Glauber dynamics of a lattice gas on the dice lattice

Every site of the dice lattice (each hub site has 6 neighbours; each rim site has 3 neighbours) has a particle (●) or none (○). A configuration's weight has a factor 1/3 per bond with both ends occupied, 2 per particle on hub sites and 1/8 per particle on rim sites. At rate 1 each site is redrawn given the rest. Bound the generator's least nonzero decay rate Δ, for all large periodic systems whose sides are multiples of 6 cells.

All bounds and ranges are rounded outwards (lower limits down, upper ones up). The percentage width comes from the printed bounds.

Dobrushin's bound. A one-site difference between two coupled copies heals at rate 1. It spreads to a neighbour no faster than its influence, the total variation by which it changes that neighbour's law. So Δ ≥ 1 − Σ influence. Throughout, outside neighbours are treated as independent, even if shared or adjacent, which only adds cases. A site's law, as one neighbour (the partner) changes, with one row for each value of its odds:
other neighbours | odds ●:○ without the partner | P(●) if the partner is ●, ○ | influence (decimals rounded up)
hub site:
●●●●● | 2:243 | 2/731, 2/245 | 0.0055
●●●●○ | 2:81 | 2/245, 2/83 | 324/20335
●●●○○ | 2:27 | 2/83, 2/29 | 108/2407
●●○○○ | 2:9 | 2/29, 2/11 | 36/319
●○○○○ | 2:3 | 2/11, 2/5 | 12/55
○○○○○ | 2:1 | 2/5, 2/3 | 4/15
rim site:
●● | 1:72 | 1/217, 1/73 | 144/15841
●○ | 1:24 | 1/73, 1/25 | 48/1825
○○ | 1:8 | 1/25, 1/9 | 16/225
Here weighting hub and rim sites 3:4 multiplies each term by the neighbour's weight over the site's, and 1 − max(8·16/225, (9/4)·4/15) gives Δ ≥ 2/5.

Pairs. Minus the generator is a sum H of projectors hₓ = 1 − (conditional average over site x), which commute unless adjacent, so H² ≥ H + Σ{h,h′} over bonds. Also {h,h′} ≥ −c(th + h′/t) for any t > 0, with c the two sites' maximal correlation given the rest. The largest distinct values:
their odds without each other | joint weights | c²
2:27, 1:8 | [[2,48], [81,648]] | 2592²/(50·729·83·696) = 0.00319
2:9, 1:8 | [[2,48], [27,216]] | 864²/(50·243·29·264) = 64/7975
2:3, 1:24 | [[2,144], [9,216]] | 864²/(146·225·11·360) = 0.00574
2:3, 1:8 | [[2,48], [9,72]] | 288²/(50·81·11·120) = 64/4125
2:1, 1:24 | [[2,144], [3,72]] | 288²/(146·75·5·216) = 64/9125
2:1, 1:8 | [[2,48], [3,24]] | 96²/(50·27·5·72) = 64/3375
So c ≤ 0.1378. Then weighting hub and rim sites 7:5 multiplies each term by the neighbour's weight over the site's, and 1 − max((30/7)·0.1378, (21/5)·0.1378) gives Δ ≥ 0.409.

The coefficient of h may depend on the other sites, which h leaves alone. An exact check shows {h,h′} + ah + a′h′ ≥ 0 with these a, listed by the site's odds without its partner, for partner ●, ○:
hub site: 2:243 → −0.46, 0.82; 2:81 → −0.08, 0.02; 2:27 → 0.11, 0.04; 2:9 → 0.13, 0.06; 2:3 → 0.13, 0.08; 2:1 → 0.09, 0.08
rim site: 1:72 → 0.16, 0.01; 1:24 → 0.23, 0.05; 1:8 → 0.39, 0.16
Over its bonds, a site's a add up, in some of the tightest cases, to 3·0.04 + 3·0.13 = 0.51 amid ●●●○○○ (hub); 4·0.06 + 2·0.13 = 0.5 amid ●●○○○○ (hub); 5·0.08 + 0.09 = 0.49 amid ●○○○○○ (hub); 6·0.08 = 0.48 amid ○○○○○○ (hub); 3·0.16 = 0.48 amid ●●● (rim); 0.01 + 2·0.23 = 0.47 amid ●●○ (rim); 2·0.05 + 0.39 = 0.49 amid ●○○ (rim); 3·0.16 = 0.48 amid ○○○ (rim). The largest possible sum is 0.51, so Δ ≥ 0.49.

Clusters. A semidefinite program shares the products in H² among the bonds and the connected sets of k sites, so that each set's Σb{h,h′} + Σah is ≥ 0 for every boundary. Then Δ ≥ 1 − Σa, summed over the sets that contain a site.
k | shapes | boundary cases | Δ ≥ (each a constant) | Δ ≥ (each a depends on the neighbours) | unknowns in the latter | seconds
2 | 1 | 18 | 0.415 | 0.536 | 18 | 0.04
3 | 2 | 90 | 0.537 | 0.586 | 61 | 0.1
4 | 4 | 339 | 0.594 | 0.621 | 136 | 4
Without the positive products of non-neighbours, k = 4 gives 0.547.

Upper bound. Δ ≤ ⟨H²⟩/⟨H⟩ for any test function. Take Σεₓuₓ, with u = 1, 0 on ●, ○ and ε alternating in sign, of size 1:2 on hub and rim sites. With dₓ = hₓuₓ, the ratio is 1 + 2Σ_bonds Re(ε*ε′)⟨dd′⟩/Σ_sites |ε|²⟨d²⟩. Each average lies between its extremes over all boundary conditions of a surrounding patch:
patch | ⟨d²⟩ hub | ⟨d²⟩ rim | ⟨dd′⟩ | Δ ≤
9 sites (0.03 s) | 0.22 to 0.224 | 0.0206 to 0.0743 | 0.0053 to 0.0155 | 0.845
14 sites (0.05 s) | 0.221 to 0.224 | 0.0209 to 0.0375 | 0.0054 to 0.0148 | 0.753
20 sites (0.8 s) | 0.222 to 0.224 | 0.0216 to 0.0257 | 0.00557 to 0.00631 | 0.689
Per cell, the last is 1 + (−24·0.00557)/(0.224 + 8·0.0257). So 0.621 ≤ Δ ≤ 0.689, a width of 9.9% of the upper bound.